Lower bounds from spin-reflection positivity for a C₁₁H₁₁ radical with one square in the Pariser–Parr–Pople model

The molecule is C₁₁H₁₁, with the SMILES [CH2]C(=C)C1=CC(=CC=C)C1=C. Its 11 carbons, numbered in that order, have one π orbital each, and the 11 bonds are 1–2–3, 4–5–6–7–8–9, 10–11, 2–4, 4–10 and 6–10. The Hamiltonian is H = −t Σ hᵢⱼ + U Σ nᵢ↑nᵢ↓ + Σ Vᵢⱼ(nᵢ − 1)(nⱼ − 1), where hᵢⱼ = Σσ (c†ᵢσ cⱼσ + h.c.) hops along a bond. Here t = 2.4 eV and U = 11.26 eV. The geometry is idealized as flat, with bonds of 1.4 Å, regular rings, radial bonds from the rings and 120° angles in the chains; 1–2–4–5, 10–6–7–8 and 6–7–8–9 are trans. The last sum has each pair of atoms once. At r Å apart, Vᵢⱼ is Ohno's form U/√(1 + (Ur/14.4)²) rounded to 0.01 eV, which at the shortest distances gives 7.59 eV at 1.40 Å, 6.11 eV at 1.98 Å and 5.25 eV at 2.425 Å.

E(M) is the lowest energy of this finite lattice model with 11 π electrons and Sᶻ = M, that is, with total spin at least M. We certify these energies and the spin gap.

Bounds are rounded outwards (lower ones down, upper ones up), unless marked ≈. Differences and percentages come from the printed numbers.

Atoms 1, 3, 4, 6, 8 and 11 form one sublattice, against five in the other, and we start from half the difference, M = 1/2. Exchange particles and holes for the down spins, with a sign on one sublattice. A state becomes a 462×462 matrix W, indexed by the occupations a of six up electrons and b of six down holes. H acts as L(W) = TW + WT + D∘W, where T is the spinless hopping, ∘ multiplies entries, and D(a, b) = ½Σᵢⱼ Vᵢⱼ(aᵢ − bᵢ)(aⱼ − bⱼ) with Vᵢᵢ = 11.26 eV. Moving one electron from atom 1 to 2 costs D = 11.26 − 7.59 = 3.67 eV. The matrix V has no eigenvalue below 1.64 eV, so the cross term −a·Vb is minus a Gram matrix.

Replacing a Hermitian W by |W| can't raise that term and changes no other, so some lowest state has W₀ ⪰ 0 (Lieb). If W ≻ 0 and L(W) ⪰ eW, then E(1/2) tr(W₀W) = tr(W₀L(W)) ≥ e tr(W₀W). This matrix form of Barta's bound needs only 462×462 factorizations for 213,444 amplitudes. The Hückel levels are ±5.786, ±4.016, ±3.192, ±1.648, ±0.921 and 0 eV. W = 1 has L(W) = 2T, so the lowest six give e ≈ 2×(−15.563) = −31.126 eV. The best determinant found gives −20.50581 eV and a converged Lanczos vector −22.01652 eV. Errors below are measured from the latter, as shares of the correlation energy between the two, 1.51071 eV.

The matrix exp(−βT) is a projected spin-density-wave state, and multiplying its entries by exp(−gD), a Jastrow factor, keeps it positive (β and g are in 1/eV). With tr W² = 1 and δ = 10⁻⁷ added to the diagonal, the largest e and the Rayleigh quotient bracket E(1/2) (a dash is below −100):

β | g = 0 | g = 0.02 | g = 0.05 | g = 0.07 | g = 0.1
0.3 | [−33, −19.8] | [−24.5, −19.6] | [−23.9, −19.1] | [−24.2, −18.6] | [−24.7, −17.7]
0.5 | [–, −20.7] | [−68, −20.9] | [−25.0, −21.04] | [−23.1, −20.9] | [−23.6, −20.5]
0.7 | [–, −20.5] | [–, −21.0] | [−37, −21.41] | [−25.1, −21.49] | [−23.6, −21.35]
1.5 | [–, −19.9] | [–, −20.6] | [−65, −21.35] | [−46, −21.64] | [−36, −21.78]
3 | [–, −19.6] | [–, −20.4] | [−94, −21.23] | [−81, −21.56] | [−68, −21.76]
10 | [–, −19.6] | [–, −20.4] | [–, −21.20] | [–, −21.53] | [–, −21.74]

The best lower bound here, at β = 0.5 and g = 0.07, errs by 72%, and the best upper bound, at β = 1.5 and g = 0.1, by 16%. The latter state's own lower bound is worse than that of W = 1. Lanczos vectors grown from W = 1 needn't be positive, so δ is tuned for their lower bounds.

steps | least eigenvalue of W | δ | E(1/2) ≥ | error | E(1/2) ≤ | error
4 | −0.03 | 0.1 | −26.13 | 272% | −18.197 | 253%
8 | −0.01 | 0.1 | −23.46 | 96% | −21.377 | 42%
12 | −0.01 | 0.3 | −26.31 | 284% | −21.891 | 8.3%
16 | −0.004 | 0.03 | −27.04 | 333% | −21.996 | 1.4%
24 | −2×10⁻⁴ | 0.003 | −24.82 | 186% | −22.01595 | 0.038%
32 | −4×10⁻⁵ | 3×10⁻⁴ | −22.19 | 11% | −22.01650 | 0.0013%

After 111 Lanczos steps, W's eigenvalues begin 0.891, 0.250, 0.208, 0.178 and 0.146, and two of the 462 are below 10⁻⁷. With δ = 10⁻⁹ it proves −22.01653 ≤ E(1/2) ≤ −22.01652 eV, in 3.6 s. Other sectors go the same way.

M | size of W | free electrons | E(M) ≥ | E(M) ≤ | E(M) − E(M − 1)
1/2 | 462 | −31.126 | −22.0166 | −22.0165 | –
3/2 | 330 | −29.284 | −20.7743 | −20.7742 | [1.2422, 1.2424]
5/2 | 165 | −25.988 | −18.4764 | −18.4763 | [2.2978, 2.2980]
7/2 | 55 | −19.604 | −13.7685 | −13.7684 | [4.7078, 4.7080]
9/2 | 11 | −11.572 | −8.1748 | −8.1747 | [5.5936, 5.5938]
11/2 | 1 | 0.000 | 0.0000 | 0.0000 | [8.1747, 8.1748]

So the ground state is a doublet, and the lowest state of higher spin is 1.2422 to 1.2424 eV above it, against 1.842 eV for free electrons.